Pairing of 26 active electrons in Hückel levels of a truncated icosahedron: quasi-spin bounds

Above a frozen core, the model keeps five levels (h_u, t_1u, t_1g, h_g, t_2u) at ε = 0, 0.76, 1, 1.92, 2.06 (in model units), with room for Ω = 5, 3, 3, 5, 3 time-reversed pairs. All 26 electrons are paired (seniority 0). With p_j pairs in level j, and S₊ = Σ S_j₊ creating a pair in any state,
H = 1.52 p₂ + 2 p₃ + 3.84 p₄ + 4.12 p₅ − G S₊S₋, G = 0.3.
Bound the lowest energy E in this sector.

Bounds are rounded outwards (lower ones down, upper ones up), and the terms that go into them to the safe side. Gaps come from the printed numbers, unless stated otherwise.

The levels are quasi-spins 5/2, 3/2, 3/2, 5/2, 3/2, with S_j₊S_j₋ = p_j(Ω_j − p_j + 1). The Fermi sea p = (5, 3, 3, 2, 0) gives E ≤ 18.24 − 0.3·(5·1 + 3·1 + 3·1 + 2·4) = 12.54. The total quasi-spin is ≤ 19/2, so its Casimir gives S₊S₋ ≤ 13·7 = 91 and E ≥ 18.24 − 0.3·91 = −9.06. The state φ that attains 91 fills each level to 13/19, and has energy (13/19)·42.12 − 27.3 ≤ 1.52.

Cauchy–Schwarz. Here the hole ordering S₊S₋ = S₋S₊ + 7 does better. With weights w = 0.22, 0.17, 0.17, 0.27, 0.17 of sum 1, S₋S₊ ≤ Σ S_j₋S_j₊/w_j, so H ≥ Σ f_j(p_j) − 2.1 with convex f_j:
f₁ = −(0.3/0.22)(p + 1)(5 − p), increments −4.09, −1.36, 1.36, 4.09, 6.82
f₂ = 1.52 p − (0.3/0.17)(p + 1)(3 − p), increments −0.24, 3.28, 6.81
f₃ = 2 p − (0.3/0.17)(p + 1)(3 − p), increments 0.24, 3.76, 7.29
f₄ = 3.84 p − (0.3/0.27)(p + 1)(5 − p), increments 0.51, 2.73, 4.95, 7.17, 9.40
f₅ = 4.12 p − (0.3/0.17)(p + 1)(3 − p), increments 2.36, 5.88, 9.41
The 13 smallest increments end at 5.88 (next: 6.81) and give p = (4, 2, 2, 3, 2), so E ≥ −6.819 − 2.255 − 1.295 + 2.631 + 2.945 − 2.1 ≥ −6.90.

Pair vibrations (RPA). Close the lowest three levels, with eleven pairs and energy 10.56. Let b = S_j₋/√Ω_j above and S_j₊/√Ω_j below. Then b†b is at most the number of excitations and [b, b†] ≤ 1, so Bogoliubov's sum of squares for true bosons, if stable, still bounds H from below. Give the bosons the coupling 0.062, and bound the other 0.238 of G by the Casimir. The modes solve
5/z + 3/(z − 1.52) + 3/(z − 2) + 5/(3.84 − z) + 3/(4.12 − z) = 1/0.062.
At z = 3.123 the left side is at most 1.6011 + 1.8715 + 2.6715 + 6.9736 + 3.0091 < 1/0.062, so this chemical potential is stable, and the roots below that are ≤ 0.277, 1.679 and 2.549. Their shifts from the closed levels give the zero-point energy, and the two extra pairs count at the chemical potential, so E ≥ 10.56 + 2·3.123 − (0.277 − 0) − (1.679 − 1.52) − (2.549 − 2) − 0.238·91 ≥ −5.84.

Two-level pieces. Write H as a sum of four pieces, each with one step of the spectrum and a share of G, so that E is at least the sum of their minima. With q pairs above level k, a piece is tridiagonal in q, for two quasi-spins that Perron–Frobenius makes maximal.
k | piece | quasi-spins | q | lowest ≥
1 | 1.52 q − 0.087 S₊S₋ | 5/2, 7 | 8 to 13 | 5.712
2 | 0.48 q − 0.036 S₊S₋ | 4, 11/2 | 5 to 11 | 0.005
3 | 1.84 q − 0.159 S₊S₋ | 11/2, 4 | 2 to 8 | −5.612
4 | 0.28 q − 0.018 S₊S₋ | 8, 3/2 | 0 to 3 | −1.216
Piece 1 has diagonal (6.853, 8.286, 10.067, 12.196, 14.673, 17.498) and off-diagonal −0.087·(√270, 20, √396, √288, √130). Shifted by −5.712, its pivots are 1.14, 0.783, 0.488, 0.341, 2.56, 11 > 0.
Piece 2 has diagonal (0.852, 1.08, 1.452, 1.968, 2.628, 3.432, 4.38) and off-diagonal −0.036·(√288, √490, 24, √540, 20, √198). Shifted by −0.005, its pivots are 0.847, 0.634, 0.446, 0.289, 0.200, 0.831, 4.1 > 0.
Piece 4 has diagonal (−0.936, −0.854, −0.7, −0.474) and off-diagonal −0.018·(√156, √240, √198). Shifted by 1.216, its pivots are 0.280, 0.181, 0.0875, 0.0091 > 0.
Summing all four, E ≥ −1.12.

Barta. No off-diagonal element of H is positive, so E is at least the least local energy Hψ/ψ of any ψ > 0. With the amplitude Π x_j^p_j on each placement of the 13 pairs, Hψ/ψ = Σ 2ε_j p_j − G[13 + (Σ p_j/x_j)(Σ (Ω_j − p_j) x_j)]. For x = 1, 0.813, 0.762, 0.538, 0.505, the five lowest of the 163 fillings p and the highest are
(0, 3, 2, 5, 3): 40.12 − 0.3·(13 + 21.549·5.762) ≥ −1.03
(0, 2, 3, 5, 3): 40.6 − 0.3·(13 + 21.632·5.813) ≥ −1.03
(5, 0, 0, 5, 3): 31.56 − 0.3·(13 + 20.235·4.725) ≥ −1.03
(5, 3, 3, 2, 0): 18.24 − 0.3·(13 + 16.345·3.129) ≥ −1.01
(5, 3, 3, 1, 1): 18.52 − 0.3·(13 + 16.466·3.162) ≥ −1.00
(2, 3, 3, 5, 0): 29.76 − 0.3·(13 + 18.921·4.515) ≥ 0.23
So E ≥ −1.03.

The projected BCS state (S₁₊ + 0.79 S₂₊ + 0.73 S₃₊ + 0.52 S₄₊ + 0.49 S₅₊)¹³|0⟩/13! has a squared norm of about 3.36, the t¹³ coefficient of (1 + t)⁵ (1 + 0.6241 t)³ (1 + 0.5329 t)³ (1 + 0.2704 t)⁵ (1 + 0.2401 t)³. It has ⟨p⟩ ≈ 4.17, 2.27, 2.17, 2.80, 1.59 and, from unrounded values, Σ 2ε_j⟨p_j⟩ ≤ 25.0779 and ⟨S₊S₋⟩ ≥ 84.99146, so E ≤ 25.0779 − 0.3·84.99146 ≤ −0.4195. Barta's least and greatest local energies Hψ/ψ for a converged ψ > 0 (163 components, 20 ms) give −0.4213 ≤ E ≤ −0.4212, with ⟨p⟩ ≈ 4.18, 2.27, 2.17, 2.79, 1.58. That upper bound is a gain of 12.9612 on the sea, of which this projected state misses 0.013%.

The column G = 0.3 gives the gap from each lower bound above to −0.4212, as a share of that gain. The other two use their own gains, and retuned, unrounded bounds.
method | G = 0.075 | G = 0.3 | G = 1.2 | time
Casimir | 503% | 67% | 13% | <1 ms
Cauchy–Schwarz | 75% | 50% | 35% | 40 ms
bosons | 143% | 42% | 9.0% | 0.1 s
two-level pieces | 64% | 5.4% | 0.25% | 50 ms
Barta | 55% | 4.7% | 0.23% | 30 ms